A four-state model of the dipole moment μ_y of BH₂CHCHCHCHCHCH₂, bounded by hand

C₆H₉B is the planar all-trans zigzag BH₂–CH–CH–CH–CH–CH–CH₂, numbered 1 to 7 in that order. Its chain bonds lie in the yz plane at ±30° to +y, with the even atoms towards +z, and all its angles are 120°. It has B1–C2 = 1.54, C2–C3 = 1.37, C3–C4 = 1.45, C4–C5 = 1.37, C5–C6 = 1.45, C6–C7 = 1.35, B–H = 1.19 and C–H = 1.09 Å. Take the Coulomb Hamiltonian Ĥ of 6 π electrons (44 more are frozen) in 7 orbitals: π₁² π₂² π₃² of Hartree–Fock (RHF) in cc-pVDZ, and the 4 virtual π combinations closest to the STO-3G space. A is the dipole moment μ_y, Σqy over all charges q, about the centre of nuclear charge (in D).

Keep only the RHF determinant Φ and the normalized parts π₃² → π₄² of ĤΦ, π₃ → π₄ of AΦ and π₂ π₃ → π₄ π₅ of ĤΦ. In that order, rounding defines a finite model. With rows separated by semicolons, the energy above Φ's, in 0.01 Eh, is
H = [0, 5, 0, 5; 5, 51, 2, −11; 0, 2, 28, 3; 5, −11, 3, 83],
and A = 2.56 + 0.1B, with
B = [0, 0, 90, 0; 0, 104, 90, 0; 90, 90, 52, −1; 0, 0, −1, 85].
Enclose ⟨B⟩ in the lowest eigenvector ψ of H, whose eigenvalue is E₀. Bounds are rounded outwards.

The bounds on s² and 2sΔ, and the second proof's energy U, are rounded up before they are used. Widths and the percentage come from the printed numbers.

Without its first row and column, H has Gershgorin discs that start at 51 − 2 − 11 = 38, 28 − 2 − 3 = 23 and 83 − 11 − 3 = 69. By interlacing, its second eigenvalue is at least β = 23. The discs of B give −129 ≤ B ≤ 233. A trial vector with mean energy U and variance σ² is within an angle of ψ whose sine s obeys s² ≤ σ²/(σ² + (β − U)²). If B has mean b and variance Δ² in it, splitting ψ along and across it gives b − 2sΔ − s²(b + 129) ≤ ⟨B⟩ ≤ b + 2sΔ + s²(233 − b).

Φ itself has U = b = 0, σ² = 5² + 5² = 50 and Δ² = 90² = 8100. So s² ≤ 50/(50 + 23²) ≈ 0.0864, 2sΔ ≤ 53.0, and ⟨B⟩ lies in [−65, 74].

First-order perturbation theory gives (1, −5/51, 0/28, −5/83), and 20 times that rounds to v = (20, −2, 0, −1). Then v·v = 405, Hv = (−15, 9, −7, 39) and Bv = (0, −208, 1621, −85), so U = −357/405 ≈ −0.88148, σ² = 1876/405 − U² ≈ 3.8551, b = 501/405 ≈ 1.237 and Δ² = 2678130/405 − b² ≈ 6611. So s² ≤ 3.8551/(3.8551 + 23.881²) ≈ 0.00672, 2sΔ ≤ 13.4, and ⟨B⟩ lies in [−14, 17].

Correcting each entry but the first by its residual over H_ii − U gives (20, −2 − 7.2/51.9, 7/28.9, −1 − 38.1/83.9), and 5 times that rounds to v = (100, −11, 1, −7). Then v·v = 10171, Hv = (−90, 18, −15, 43) and Bv = (90, −1054, 8069, −596), so U = −9514/10171 ≈ −0.935405, σ² = 10498/10171 − U² ≈ 0.15717, b = 32835/10171 ≈ 3.228 and Δ² = 66582993/10171 − b² ≈ 6536. So s² ≤ 0.15717/(0.15717 + 23.935²) ≈ 0.000275, 2sΔ ≤ 2.69, and ⟨B⟩ lies in [0.5, 6.0].

A second proof needs no gap. If H + λB − L is positive, its mean in ψ gives λ⟨B⟩ ≥ L − E₀ ≥ L − U, with U = −0.9354 from the last v. Each L is just under the lowest eigenvalue of H + λB, found numerically, at the best of 12 round λ of each sign. For λ = 0.005 and L = −0.9228 that matrix is [0.9228, 5, 0.45, 5; 5, 52.4428, 2.45, −11; 0.45, 2.45, 29.1828, 2.995; 5, −11, 2.995, 84.3478]. Eliminating from the last row up, exactly but shown rounded, leaves [0.62641, 5.65206, 0.27246; 5.65206, 51.00826, 2.84059; 0.27246, 2.84059, 29.07645], then [0.62386, 5.62544; 5.62544, 50.73076], and finally 0.62386 − 5.62544²/50.73076 ≈ 6×10⁻⁵. All pivots are positive, so ⟨B⟩ ≥ (−0.9228 + 0.9354)/0.005 = 2.52.

For λ = −0.005 and L = −0.9651 that matrix is [0.9651, 5, −0.45, 5; 5, 51.4451, 1.55, −11; −0.45, 1.55, 28.7051, 3.005; 5, −11, 3.005, 83.5401]. Eliminating from the last row up, exactly but shown rounded, leaves [0.66584, 5.65837, −0.62985; 5.65837, 49.99669, 1.94568; −0.62985, 1.94568, 28.59701], then [0.65197, 5.70122; 5.70122, 49.86431], and finally 0.65197 − 5.70122²/49.86431 ≈ 0.0001. All pivots are positive, so ⟨B⟩ ≤ (−0.9651 + 0.9354)/(−0.005) = 5.94.

The second proof's interval is 1.6 times narrower than the first proof's best. Together they put ⟨B⟩ in [2.52, 5.94], and this model's ⟨A⟩ in [2.812, 3.154] D. Diagonalization (uncertified) gives E₀ = −0.9381, a second eigenvalue of 27.6 against β = 23, and ⟨B⟩ = 4.219, of whose size the width is 81%. With all ¹A′ states of these orbitals, ⟨A⟩ would be 1.91; the bounds cover neither the truncation nor the rounding.